Lattice gas on the spinel cation lattice, with a hard core, V₅, V₅′ and ε_B

The infinite spinel cation lattice has sites (1,1,−3), (3,−1,−1) of type A and (0,0,0), (2,2,0), (2,0,2), (0,2,2) of type B, repeated with periods (4,4,0), (4,0,4) and (0,4,4), with metric R² = x² + y² + z². Each site has an occupation n = 0 or 1, and H = Σ V nᵢnⱼ, counting each pair once, with couplings labelled by symmetry class. No two particles may form a pair of class 1, 2, 3 or 4. A particle also costs ε_B on type B.

class | R² | example | pairs per site
1 | 8 | (0,0,0) to (2,2,0), B–B | 2
2 | 11 | (−3,1,1) to (0,0,0), A–B | 4
3 | 12 | (−1,3,−1) to (−3,1,1), A–A | 2/3
4 | 24 | (0,0,0) to (4,−2,2), B–B | 4
5 | 27 | (5,1,1) to (0,0,0), A–B | 4
5′ | 27 | (3,3,3) to (0,0,0), A–B, Δz = ±3 | 4/3

Bound the least energy per site E₀ at each density θ from 0 to close packing, for (V₅, V₅′, ε_B) = (5, −2, 0) and (10, −11, 10).

With spatial averages θ = ⟨n⟩ and P = ⟨nᵢnⱼ⟩, the energy per site is E = 4V₅P₅ + (4/3)V₅′P₅′ + (2/3)ε_B θ_B. An inequality that holds in every state of a small cluster can be averaged over all the cluster's symmetry images. That makes it a linear constraint on these moments in any configuration, periodic or not. Below, a, b, c, … are the values on a cluster's sites, in order, and brackets give the classes of their pairs. Coexisting domains of two structures attain the chord between their points (θ, E). Kanamori's method proves a chord to be E₀ by writing E minus the chord as a sum of nonnegative terms. Overall θ = (θ_A + 2θ_B)/3.

For (5, −2, 0), E = 20P₅ − (8/3)P₅′. A search of periodic cells suggests these structures, with moments (θ_A, θ_B, P₅, P₅′):
I: the empty lattice; (0, 0, 0, 0); θ = 0, E = 0
II: particles only at (1,1,−3), (−2,−2,0), (4,4,0), (−1,7,3), (0,−2,6), (2,4,6), with periods (8,0,0), (4,12,0), (4,0,12) (54-site cell, space group I4₁/amd); (1/9, 1/9, 0, 1/9); θ = 1/9, E = −8/27
III: particles only where x + y − z ≡ 4 mod 8 (6-site cell, space group R-3m); (0, 1/4, 0, 0); θ = 1/6, E = 0

On the pair a (0,0,0), b (3,3,3) [types BA; in class 5′], L₁ = ⟨b(1−a)⟩ = θ_A − P₅′ ≥ 0.
On the triangle a (0,0,0), b (5,1,1), c (3,3,3) [types BAA; bc excluded; ab in class 5; ac in 5′], the integer N = b+c−a has ⟨N⟩ = 2θ_A − θ_B and ⟨N²⟩ = 2θ_A + θ_B − 2P₅ − 2P₅′, so N(N−1) ≥ 0 gives L₂ = θ_B − P₅ − P₅′ ≥ 0.
Chord I–II is exact, as E + (8/3)θ = (8/9)L₁ + (16/9)L₂ + (196/9)P₅ ≥ 0.
On a (−2,0,−2), b (−1,3,−1), c (−2,−2,0), d (0,0,0), e (2,2,0), f (−3,1,1), g (2,0,2), k (0,2,2) [types BABBBABB; ab, ac, ad, ae, af, ak, bd, be, bf, bk, cd, cf, cg, ck, de, df, dg, dk, eg, ek, fk, gk excluded; bc, ef, fg in 5; bg in 5′; ag, ce in a further class 6″, with R² = 32], N = a+2b+c+d+e+f−g+k has ⟨N⟩ = 3θ_A + 4θ_B and ⟨N²⟩ = 5θ_A + 6θ_B + 4P₅ − 4P₅′, so (N−1)(N−2) ≥ 0 gives L₃ = 1 − 2θ_A − 3θ_B + 2P₅ − 2P₅′ ≥ 0.
On a (4,0,−4), b (5,−3,−3), c (1,1,−3), d (6,0,−2), e (4,2,−2), f (3,−1,−1), g (7,3,−1), k (4,−4,0), l (6,−2,0), m (0,0,0), o (8,0,0), p (2,2,0), r (4,4,0), s (1,−3,1), t (5,1,1), u (4,−2,2), v (2,0,2), w (7,−1,3), β (3,3,3), γ (4,0,4) [types BAABBAABBBBBBAABBAAB], add these lines, whose means follow the arrows:
  −15(f + t) → −30θ_A
  −2(a + k + m + o + r + γ) − 10(d + e + l + p + u + v) → −72θ_B
  2(at + fo + fr + fγ + kt + mt) → 12P₅
  −6(ag + bo + cr + kw + mβ + sγ) → −36P₅′
  3(bc + bs + cs + gw + gβ + wβ) − 3(bt + ct + fg + fw + fβ + st) → 0, in a further class 6, with R² = 32
  2(dv + eu + lp) − (ak + am + km + or + oγ + rγ) → 0, in a further class 6′, with R² = 32
Over 522 allowed states the least sum is −18, so L₄ = 3 − 5θ_A − 12θ_B + 2P₅ − 6P₅′ ≥ 0.
Chord II–III is not proved: E − ((16/3)θ − 104/99) = (56/99)L₂ + (8/99)L₃ + (32/99)L₄ + (652/33)P₅ ≥ 0 falls 16/99 short, at moments (3/11, 1/11, 0, 1/11) for which no structure was found.
On a (−2,0,−2), b (−1,3,−1), c (0,0,0), d (2,2,0), e (−3,1,1), f (0,2,2) [types BABBAB; ab, ac, ad, ae, af, bc, bd, be, bf, cd, ce, cf, df, ef excluded; de in 5], N = a+b+c+d+e+f has ⟨N⟩ = 2θ_A + 4θ_B and ⟨N²⟩ = 2θ_A + 4θ_B + 2P₅, so (N−1)(N−2) ≥ 0 gives L₅ = 1 − 2θ_A − 4θ_B + P₅ ≥ 0.
On a (1,1,−3), b (3,−1,−1), c (−1,3,−1), d (0,0,0), e (2,2,0), f (1,−3,1), g (−3,1,1), k (5,1,1), l (1,5,1), m (2,0,2), o (0,2,2), p (−1,−1,3), r (3,3,3), s (1,1,5) [types AAABBAAAABBAAA], add:
  a + f + g + k + l + s − 4(b + c + p + r) → −10θ_A
  −6(d + e + m + o) → −24θ_B
  4(bo + cm + dr + ep) → 16P₅′
  2(bc + bp + br + cp + cr + pr) − (af + ag + ak + al + fg + fk + fs + gl + gs + kl + ks + ls) → 0, in class 6
Over 149 allowed states the least sum is −6, so L₆ = 3 − 5θ_A − 12θ_B + 8P₅′ ≥ 0.
On a (1,1,−3), b (0,−2,−2), c (−2,0,−2), d (3,−1,−1), e (−1,3,−1), f (−2,−2,0), g (2,2,0), k (4,4,0), l (1,−3,1), m (−3,1,1), o (2,0,2), p (0,2,2), r (−1,−1,3), s (3,3,3), t (4,0,4), u (0,4,4) [types ABBAABBBAABBAABB], add:
  d + e + r → 3θ_A
  2(k + t + u) + b + c + f → 9θ_B
  −(be + br + cd + cr + df + ef) − 2(dk + dt + ek + eu + rt + ru) → −18P₅
  −(af + bm + cl + dp + eo + gr) − 2(ak + lt + mu) → −12P₅′
  de + dr + er − (ds + es + rs) → 0, in class 6
Over 315 allowed states the least sum is 0, so L₇ = θ_A + 3θ_B − 6P₅ − 4P₅′ ≥ 0.
Also 5/27 − θ = (4/27)L₅ + (1/81)L₆ + (2/81)L₇, so close packing lies between 1/6 and 5/27.

A linear program at fixed θ also bounds E₀, starting from the range that the one-site moments leave each term alone (Fréchet's inequalities). The table gives its bound at the θ of II and III as larger clusters are admitted, and the worst gap there, relative to |E| = 8/27 of II.

θ | 1/9 | 1/6 | gap
each term alone (Fréchet) | −8/27 | −4/9 | 150%
plus L on ≤ 3 sites | −8/27 | −4/9 | 150%
plus L on ≤ 6 sites | −8/27 | −4/9 | 150%
plus L on ≤ 8 sites | −8/27 | −4/15 | 90%
plus L on ≤ 14 sites | −8/27 | −4/15 | 90%
plus L on ≤ 16 sites | −8/27 | −4/15 | 90%
plus L on ≤ 20 sites | −8/27 | −2/15 | 45%

For (10, −11, 10), E = (20/3)θ_B + 40P₅ − (44/3)P₅′. The candidates are:
I: θ = 0, E = 0
II: θ = 1/9, E = −8/9
IV: particles only where x ≡ 1 mod 4 (6-site cell, space group F-43m); (1/2, 0, 0, 0); θ = 1/6, E = 0

Chord I–II is exact, as E + 8θ = (8/3)L₁ + 12L₂ + 52P₅ ≥ 0.
Chord II–IV is not proved: E − (16θ − 104/33) = (92/11)L₂ + (8/33)L₃ + (32/33)L₄ + (1516/33)P₅ ≥ 0 falls 16/33 short, at moments (3/11, 1/11, 0, 1/11) for which no structure was found.

The searches whose results were kept took 0.4 s, with candidate clusters and inequalities already listed.